⁶⁹Ni in the p3/2–f5/2–p1/2–g9/2 shell model with a Gaussian force, spin 5/2

⁶⁹Ni is modelled as 13 neutrons outside an inert ⁵⁶Ni core, in the finite basis of the orbits 1p3/2, 0f5/2, 1p1/2 and 0g9/2 at ε = 0, 0.8, 1.1 and 3.5 MeV. They interact only through the force v exp(−r₁₂²/(0.6 b)²), for oscillator orbitals of length b, with v = −48 MeV in spin singlets and 0 MeV in triplets. Bound E, the lowest of the 3,185 levels with spin I = 5/2 and either parity.

Bounds are rounded outwards (lower ones down, upper ones up). Gaps come from the printed numbers, and each set of other percentages is rounded to sum to 100%, counting any unlisted rest.

Some diagonal elements of the interaction V, in MeV:
f5/2–f5/2, J = 0, 2, 4: −1.05, −0.29, −0.13
f5/2–p1/2, J = 2, 3: −0.34, −0.01
f5/2–g9/2, J = 2…7: −0.005, −0.08, −0.004, −0.20, −0.003, −0.68
p1/2–p1/2, J = 0: −0.52
p1/2–g9/2, J = 4, 5: −0.01, −0.26
g9/2–g9/2, J = 0, 2, 4, 6, 8: −1.23, −0.38, −0.20, −0.13, −0.09
Between J = 0 pairs in p3/2, f5/2, p1/2, g9/2, V ≈ [−1.04, −0.45, −0.74, −0.57; −0.45, −1.05, −0.32, −1.05; −0.74, −0.32, −0.52, −0.41; −0.57, −1.05, −0.41, −1.23].

Average over all determinants of (p3/2)⁴ (f5/2)⁶ (p1/2)² (g9/2)¹. Pair counts times means of the unrounded V are 6·(−0.4026) for p3/2–p3/2, 24·(−0.1600) for p3/2–f5/2, 8·(−0.3438) for p3/2–p1/2, 4·(−0.1333) for p3/2–g9/2, 15·(−0.2429) for f5/2–f5/2, 12·(−0.1472) for f5/2–p1/2, 6·(−0.2182) for f5/2–g9/2, 1·(−0.5203) for p1/2–p1/2 and 2·(−0.1428) for p1/2–g9/2. With Σε = 10.5, this centroid, taken without regard to spin, is −6.56.

H is the sum over 78 pairs of V + (ε₁ + ε₂)/12, whose lowest eigenvalues are at least −2.574 (J = 0⁺), −1.024 (J = 2⁺), −0.797 (J = 0⁺) and −0.407 (J = 4⁺). So E ≥ 78·(−2.574) ≥ −200.78. By Sasaki's bound one pair state holds at most (13 − 1)/2 = 6 pairs, so filling the multiplets gives E ≥ 6·(−2.574) + 30·(−1.024) + 6·(−0.797) + 36·(−0.407) ≥ −65.60.

Minimizing ⟨H⟩ over two-body density matrices that obey necessary conditions gives a lower bound. Coupled to good angular momentum, the matrix has 65 entries, with ⟨I²⟩ = 35/4 (which fixes the spin only on average). D, Q and G require ⟨O†O⟩ ≥ 0 for O = aa, a†a† and a†a, and T1 and T2 require ⟨O†O + OO†⟩ ≥ 0 for a†a†a† and a†a†a, in blocks labelled by the rank and parity of O. Where a row's optimum clearly violates a block not yet imposed, one is named.
conditions | blocks, largest size | E ≥ | gap | violated eigenvalue | time
D | 13, 6 | −135.90 | 4619% | G(1⁺): −13 | 30 ms
DQ | 26, 6 | −49.96 | 1583% | G(1⁺): −3.5 | 50 ms
DG | 29, 9 | −8.47 | 117% | Q(0⁺): −0.28 | 70 ms
DQG | 42, 9 | −7.89 | 96% | T2(5/2⁺): −0.028 | 80 ms
+T1 | 63, 16 | −7.73 | 90% | T2(5/2⁺): −0.0087 | 0.2 s
+T2 | 88, 50 | −7.64 | 87% | – | 0.9 s
From above, diagonalization in the better parity sector (16,763 states, 2 s) gives −5.17. So −7.64 ≤ E ≤ −5.17 MeV, with the lower bound from the +T2 row, whose own certificate isn't printed. Gaps to that upper bound are shares of 2.83 MeV, the depth of V's lowest eigenvalue.

In the trial state, the DQG certificate's squares make up its gap of 2.72 MeV (G 81%, Q 16%, D 3%). Of its 16 G blocks, these matter most. Listed, from unrounded values, are the lowest eigenvalue at the DQ optimum, the MeV lost if the block is dropped, its squares' value in the trial state, and the main transitions in its leading square.
block | eigenvalue | loss | value | transitions
(1⁺) | −3.50 | 0.47 | 0.82 | 47% f5/2→f5/2, 15% p3/2→p3/2, 10% p1/2→p1/2
(2⁻) | −2.37 | 0.26 | 0.10 | 97% g9/2→f5/2
(3⁺) | −2.81 | 0.24 | 0.67 | 56% f5/2→f5/2, 17% f5/2→p1/2, 17% p3/2→p3/2
(3⁻) | −1.63 | 0.081 | 0.06 | 49% g9/2→p3/2, 48% g9/2→f5/2
(4⁻) | −1.75 | 0.053 | 0.06 | 38% g9/2→f5/2, 33% g9/2→p1/2, 27% g9/2→p3/2
(5⁻) | −1.75 | 0.026 | 0.04 | 55% g9/2→f5/2, 27% g9/2→p1/2, 15% g9/2→p3/2
(2⁺) | −3.13 | 0.017 | 0.28 | 31% f5/2→p3/2, 26% f5/2→p1/2, 14% p1/2→p3/2

The orbits' occupations (uncertified), and the number of pairs in the fullest J = 0 state:
optimum | p3/2 | f5/2 | p1/2 | g9/2 | pairs
DQ | 2.39 | 3.00 | 1.00 | 6.61 | 21.60
DQG | 3.92 | 5.80 | 1.95 | 1.32 | 1.24
+T1 | 3.93 | 5.72 | 1.93 | 1.42 | 1.38
+T2 | 3.93 | 5.76 | 1.93 | 1.38 | 1.31
diagonalization | 3.97 | 4.92 | 1.96 | 2.16 | 1.24

With ⟨H⟩ ≤ −5.17 added, the last rung proves that the lowest state has, on average, 2.97 to 4.00 nucleons in p3/2, 4.16 to 6.00 in f5/2, 0.78 to 2.00 in p1/2 and 1.16 to 3.13 in g9/2.